Ground-state energy of soft matter in 7 dimensions with the contact repulsion max(0, 1 − r/2)³

Identical classical particles lie in 7 dimensions at mean density 1, with the pair energy v(r) = max(0, 1 − r/2)³. They may coincide. Bound e₀, the infimum of the energy per particle e over all periodic configurations, with any cell and any number of particles in it.

Bounds are rounded outwards (lower ones down, upper ones up). Unless stated otherwise, gaps come from the printed bounds.

Poisson summation gives, for any smooth and rapidly falling radial h,
e = [ĥ(0) − h(0)]/2 + ½ Σ n (v − h)(r) + ½ Σ m ĥ(k),
where n is the mean number of partners at distance r, m ≥ 0 is the Bragg intensity at |k| > 0 (1 for each reciprocal vector of a lattice), and transforms use exp(−2πik·x). The first term is Cohn and Kumar's bound if h ≤ v and ĥ ≥ 0. Numerically v̂(0) = 5.0398, and v̂ stays above −10⁻⁵ up to k = 4.

The best trial crystal from a wider scan, and four of its rivals, with each pair on a site costing v(0) = 1. Both v and e use the unrounded r, and e covers all shells, with the tail bounded.
crystal | per site | first three r (n) on other sites | v(r) | e, at most
D₇ | 1 | 1.281 (84), 1.811 (574), 2.219 (1288) | 0.0465, 0.000838, 0 | 2.1929
A₇ | 1 | 1.219 (56), 1.724 (420), 2.111 (896) | 0.0595, 0.00263, 0 | 2.2195
E₇ | 1 | 1.346 (126), 1.903 (756), 2.331 (2072) | 0.0350, 0.000113, 0 | 2.2465
A₇* | 2 | 1.198 (32), 1.569 (112), 1.754 (224) | 0.0644, 0.0100, 0.00186 | 2.407
D₇* | 2 | 1.219 (28), 1.613 (256), 1.724 (168) | 0.0595, 0.00727, 0.00263 | 2.485

A certificate of degree 3. With x = 0.8πr² and y = πk²/0.8, the transform takes x, x², x³ times e⁻ˣ to 3.5 − y, 15.75 − 9y + y², 86.625 − 74.25y + 16.5y² − y³ times 0.8^(−7/2) e⁻ʸ. So
h = (0.793 − 0.177x + 0.232x² − 0.0232x³) e⁻ˣ has
ĥ = 0.8^(−7/2) (1.8178 − 0.1884y − 0.1508y² + 0.0232y³) e⁻ʸ.
Interval arithmetic proves h ≤ v and ĥ ≥ 0. It's nearly tight at r = 0.34 (v = 0.5718, h = 0.5688), r = 1.92 (v = 6.400×10⁻⁵, h = 5.842×10⁻⁵) and k = 1.12 (ĥ = 5.8×10⁻⁵). With ĥ(0) = 3.9695 it gives e₀ ≥ 1.58.

Higher degrees, verified in the same way, with the best of five widths. Gaps are relative to the correlation energy, 0.3270, by which the upper bound undercuts the 2.5199 of uncorrelated particles. The shells (uncertified) are the first with a weight over 0.001 in the relaxed optimum, the cheapest n, m ≥ 0 that obey Poisson's formula to that degree. No configuration need have them.
degree | x/πr² | r (n) | k (m) | lower bound | gap | seconds (for that width)
3 | 0.8 | 0.338 (5.35), 1.923 (2612) | 1.116 (187) | 1.608 | 179% | 0.06
7 | 0.8 | 1.222 (63.4), 1.843 (867), 2.619 (1.17×10⁴) | 1.055 (15.6), 1.594 (370) | 2.072 | 37% | 0.05
15 | 0.8 | 1.226 (63.3), 1.804 (661), 2.334 (2489) | 1.049 (13.7), 1.547 (279) | 2.1436 | 15% | 0.08
27 | 1 | 1.217 (56), 1.349 (8.74), 1.803 (652) | 1.049 (13.8), 1.547 (276) | 2.1470 | 14% | 0.2
41 | 1.5 | 1.216 (55.7), 1.35 (9.12), 1.803 (651) | 1.049 (13.8), 1.547 (276) | 2.1471 | 14% | 0.3
So 2.1471 ≤ e₀ ≤ 2.1929.

The gap, from unrounded values, shell by shell in the best trial state:
shell | n or m | share of gap
r = 1.281 | 84 | 0.1%
r = 1.811 | 574 | 0.2%
r = 2.219 | 1288 | 11.9%
k = 1.104 | 14 | 12.9%
k = 1.461 | 128 | 33.7%
k = 1.561 | 84 | 0.4%
Farther shells supply 40.8%.

The last h also proves e₀ ≥ 2.47849ρ − 0.33139 at every density ρ.